Lattice gas on the trellis lattice, with V₁, V₂, V₂′, V₄ and V₅

The infinite trellis lattice has sites (0,0), (0,1), repeated with periods (2,0) and (1,2), with metric R² = x² + 3y². Each site has an occupation n = 0 or 1, and H = Σ V nᵢnⱼ, counting each pair once, with couplings labelled by symmetry class.

class | R² | example | pairs per site
1 | 3 | (0,0) to (0,1) | 1/2
2 | 4 | (1,−1) to (0,0) | 1
2′ | 4 | (0,0) to (2,0) | 1
4 | 12 | (3,−1) to (0,0) | 1
5 | 13 | (0,0) to (1,2) | 2

Bound the least energy per site E₀ at each density θ from 0 to 1/2, for (V₁, V₂, V₂′, V₄, V₅) = (10, 2, 7, 1, 3), (10, 1, 2, 2, 1), (5, 2, 5, −2, 2) and (5, 5, 3, −5, 5).

With spatial averages θ = ⟨n⟩ and P = ⟨nᵢnⱼ⟩, the energy per site is E = (1/2)V₁P₁ + V₂P₂ + V₂′P₂′ + V₄P₄ + 2V₅P₅. An inequality that holds in every state of a small cluster can be averaged over all the cluster's symmetry images. That makes it a linear constraint on these moments in any configuration, periodic or not. Below, a, b, c, … are the values on a cluster's sites, in order, and brackets give the classes of their pairs. Coexisting domains of two structures attain the chord between their points (θ, E). Kanamori's method proves a chord to be E₀ by writing E minus the chord as a sum of nonnegative terms.

For (10, 2, 7, 1, 3), E = 5P₁ + 2P₂ + 7P₂′ + P₄ + 6P₅. A search of periodic cells suggests these structures, with moments (θ, P₁, P₂, P₂′, P₄, P₅):
I: the empty lattice; (0, 0, 0, 0, 0, 0); E = 0
II: particles only at (0,0), (2,1), with periods (4,0), (2,4) (8-site cell); (1/4, 0, 0, 0, 0, 0); E = 0
III: particles only where 2x + 3y ≡ 0, 1 mod 6 (6-site cell); (1/3, 0, 1/6, 0, 0, 0); E = 1/3
IV: particles only where 4x + y ≡ 0, 3, 4, 9 mod 10 (10-site cell); (2/5, 0, 1/5, 0, 0, 1/10); E = 1
V: particles only where 2x − y ≡ 0, 3 mod 8 (4-site cell); (1/2, 0, 1/4, 0, 1/4, 1/4); E = 9/4

Chord I–II is exact, as E = 5P₁ + 2P₂ + 7P₂′ + P₄ + 6P₅ ≥ 0.
On the 4-site cluster a (0,0), b (0,1), c (−1,2), d (1,2) [ab in class 1; bc, bd in 2; cd in 2′; ac, ad in 5], the integer N = a+b+c+d has ⟨N⟩ = 4θ and ⟨N²⟩ = 4θ + 2P₁ + 4P₂ + 2P₂′ + 4P₅, so (N−1)(N−2) ≥ 0 gives L₁ = 1 − 4θ + P₁ + 2P₂ + P₂′ + 2P₅ ≥ 0.
Chord II–III is exact, as E − (4θ − 1) = L₁ + 4P₁ + 6P₂′ + P₄ + 4P₅ ≥ 0.
On the equilateral triangle a (1,−1), b (0,0), c (2,0) [ab, ac in 2; bc in 2′], (b+c−a)(b+c−a−1) ≥ 0 gives L₂ = θ − 2P₂ + P₂′ ≥ 0.
Chord III–IV is exact, as E − (10θ − 3) = 3L₁ + 2L₂ + 2P₁ + 2P₂′ + P₄ ≥ 0.
On (1,−1), (−2,0), (0,0) [ac in 2; bc in 2′; ab in 4], (a+b+c−1)(a+b+c−2) ≥ 0 gives L₃ = 1 − 3θ + P₂ + P₂′ + P₄ ≥ 0.
Chord IV–V is exact, as E − ((25/2)θ − 4) = 3L₁ + (5/2)L₂ + L₃ + 2P₁ + (1/2)P₂′ ≥ 0.

So at chemical potential μ the ground state has θ = 1/4 for 0 < μ < 4, θ = 1/3 for 4 < μ < 10 and θ = 2/5 for 10 < μ < 25/2. A linear program at fixed θ also bounds E₀, starting from the range that the one-site moment leaves each term alone (Fréchet's inequalities). The table gives its bound at the θ of II, III, IV and V as larger clusters are admitted, and the worst gap there, relative to the 3 by which V beats a random arrangement with the same θ, which has E = 21/4.

θ | 1/4 | 1/3 | 2/5 | 1/2 | gap
each term alone (Fréchet) | 0 | 0 | 0 | 0 | 75%
plus L on ≤ 3 sites | 0 | 0 | 1/5 | 1/2 | 58%
plus L on ≤ 4 sites | 0 | 1/3 | 1 | 9/4 | 0

For (10, 1, 2, 2, 1), E = 5P₁ + P₂ + 2P₂′ + 2P₄ + 2P₅. The candidates are:
I: θ = 0, E = 0
II: θ = 1/4, E = 0
III: θ = 1/3, E = 1/6
IV: θ = 2/5, E = 2/5
VI: particles only where 2x + 3y ≡ 0, 1, 2 mod 6 (6-site cell); (1/2, 0, 1/3, 1/6, 0, 1/6); E = 1

Chord I–II is exact, as E = 5P₁ + P₂ + 2P₂′ + 2P₄ + 2P₅ ≥ 0.
Chord II–III is exact, as E − (2θ − 1/2) = (1/2)L₁ + (9/2)P₁ + (3/2)P₂′ + 2P₄ + P₅ ≥ 0.
Chord III–IV is exact, as E − ((7/2)θ − 1) = L₁ + (1/2)L₂ + 4P₁ + (1/2)P₂′ + 2P₄ ≥ 0.
On (1,−2), (0,0), (2,0) [bc in 2′; ab, ac in 5], (a+b+c−1)(a+b+c−2) ≥ 0 gives L₄ = 1 − 3θ + P₂′ + 2P₅ ≥ 0.
Chord IV–VI is exact, as E − (6θ − 2) = L₃ + L₄ + 5P₁ + P₄ ≥ 0.
So θ = 1/4 for 0 < μ < 2, θ = 1/3 for 2 < μ < 7/2 and θ = 2/5 for 7/2 < μ < 6. At θ = 1/2 the linear program's bound, with Fréchet's inequalities always kept, drops from 1 to 3/4 without L₃ and 5/6 without L₄. No other single L matters there.

For (5, 2, 5, −2, 2), E = (5/2)P₁ + 2P₂ + 5P₂′ − 2P₄ + 4P₅. The candidates are:
I: θ = 0, E = 0
VII: particles only where x + 3y ≡ 0 mod 6 (12-site cell); (1/6, 0, 0, 0, 1/6, 0); E = −1/3
VIII: particles only where 2x − 3y ≡ 0, 9 mod 16 (8-site cell); (1/4, 0, 0, 0, 1/8, 0); E = −1/4
IX: particles only where 2x − y ≡ 0, 1 mod 6 (6-site cell); (1/3, 0, 0, 0, 1/3, 1/6); E = 0
V: θ = 1/2, E = 1

On the sites of L₃, (b+c−a)(b+c−a−1) ≥ 0 gives L₅ = θ − P₂ + P₂′ − P₄ ≥ 0.
Chord I–VII is exact, as E + 2θ = 2L₅ + (5/2)P₁ + 4P₂ + 3P₂′ + 4P₅ ≥ 0.
On a (1,−1), b (−2,0), c (0,0), d (2,0), e (−2,1), f (0,1), g (2,1), k (−1,2), l (1,2), add these lines, whose means follow the arrows:
  e − (c + d + f) → −2θ
  be + cf + dg → 3P₁
  ad − ek → 0, in class 2
  2kl + bc + cd + ef + fg → 6P₂′
  −(ab + gk) − 2el → −4P₄
  2(ck + cl) + af + bk + dl → 7P₅
  df − ce → 0, in a further class 3, with R² = 7
Over 2⁹ states the least sum is −1, so L₆ = 1 − 2θ + 3P₁ + 6P₂′ − 4P₄ + 7P₅ ≥ 0.
Chord VII–VIII is exact, as E − (θ − 1/2) = (1/2)L₆ + P₁ + 2P₂ + 2P₂′ + (1/2)P₅ ≥ 0.
On (0,0), (−2,1), (1,2) [ab in 3; bc in 4; ac in 5], (a−b+c)(a−b+c−1) ≥ 0 gives θ − P₄ + P₅ − P₃ ≥ 0. On a (0,0), b (2,0), c (0,1), d (2,1), e (1,2) [ac, bd in 1; ce, de in 2; ab, cd in 2′; ad, bc in 3; ae, be in 5], N = a+b+c+d+e has ⟨N⟩ = 5θ and ⟨N²⟩ = 5θ + 4P₁ + 4P₂ + 4P₂′ + 4P₅ + 4P₃, so (N−1)(N−2) ≥ 0 gives 1 − 5θ + 2P₁ + 2P₂ + 2P₂′ + 2P₅ + 2P₃ ≥ 0. Adding these two with weights 2 and 1 cancels P₃ and leaves L₇ = 1 − 3θ + 2P₁ + 2P₂ + 2P₂′ − 2P₄ + 4P₅ ≥ 0.
Chord VIII–IX is exact, as E − (3θ − 1) = L₇ + (1/2)P₁ + 3P₂′ ≥ 0.
Chord IX–V is exact, as E − (6θ − 2) = 2L₁ + 2L₅ + (1/2)P₁ + P₂′ ≥ 0.
So θ = 1/6 for −2 < μ < 1, θ = 1/4 for 1 < μ < 3 and θ = 1/3 for 3 < μ < 6. At θ = 1/2 the linear program's bound drops from 1 to 1/2 without L₁ and 4/7 without L₅. No other single L matters there.

For (5, 5, 3, −5, 5), E = (5/2)P₁ + 5P₂ + 3P₂′ − 5P₄ + 10P₅. The candidates are:
I: θ = 0, E = 0
VII: θ = 1/6, E = −5/6
X: particles only where x ≡ 0 mod 3 (6-site cell); (1/3, 1/3, 0, 0, 1/3, 0); E = −5/6
XI: particles only where x + 3y ≡ 0, 1, 3 mod 6 (12-site cell); (1/2, 1/3, 1/6, 1/6, 1/2, 1/6); E = 4/3

On (3,−1), (0,0) [in class 4], L₈ = ⟨a(1−b)⟩ = θ − P₄ ≥ 0.
Chord I–VII is exact, as E + 5θ = 5L₈ + (5/2)P₁ + 5P₂ + 3P₂′ + 10P₅ ≥ 0.
On a (−2,0), b (0,0), c (2,0), d (0,1), e (2,1), f (−1,2), g (1,2), k (3,2), add:
  d + f − (a + b + c + g) → −2θ
  2ce + bd → 3P₁
  2(df + ek) + dg + eg → 6P₂
  ab + bc − 2de → 0, in class 2′
  −2(dk + ef) → −4P₄
  2ck + af + bf + bg + cg → 6P₅
  ad − cd → 0, in class 3
  ac − fk → 0, in a further class 6, with R² = 16
  ag − cf → 0, in a further class 8, with R² = 21
Over 2⁸ states the least sum is −1, so L₉ = 1 − 2θ + 3P₁ + 6P₂ − 4P₄ + 6P₅ ≥ 0.
Chord VII–X is exact, as E + 5/6 = (5/3)L₈ + (5/6)L₉ + 3P₂′ + 5P₅ ≥ 0.
On the sites of L₃, (a−b+c)(a−b+c−1) ≥ 0 gives L₁₀ = θ + P₂ − P₂′ − P₄ ≥ 0.
On the sites of L₂, (a+b+c−1)(a+b+c−2) ≥ 0 gives L₁₁ = 1 − 3θ + 2P₂ + P₂′ ≥ 0.
On a (−1,−1), b (1,−1), c (−2,0), d (0,0), e (2,0), f (0,1), g (2,1), k (−1,2), l (1,2), add:
  a − (b + e + g) − 2(d + f + l) → −8θ
  2eg + df → 3P₁
  bd + be + fl + gl → 4P₂
  de + fg → 2P₂′
  −(bc + gk) − 2ae → −4P₄
  af + bf + bg + dk + dl + el → 6P₅
  cl − ag → 0, in class 8
Over 2⁹ states the least sum is −3, so L₁₂ = 3 − 8θ + 3P₁ + 4P₂ + 2P₂′ − 4P₄ + 6P₅ ≥ 0.
Chord X–XI is exact, as E − (13θ − 31/6) = (5/2)L₄ + (1/6)L₅ + (3/2)L₁₀ + (1/6)L₁₁ + (5/6)L₁₂ ≥ 0.
So θ = 1/6 for −5 < μ < 0 and θ = 1/3 for 0 < μ < 13.

The searches whose results were kept took 0.7 s.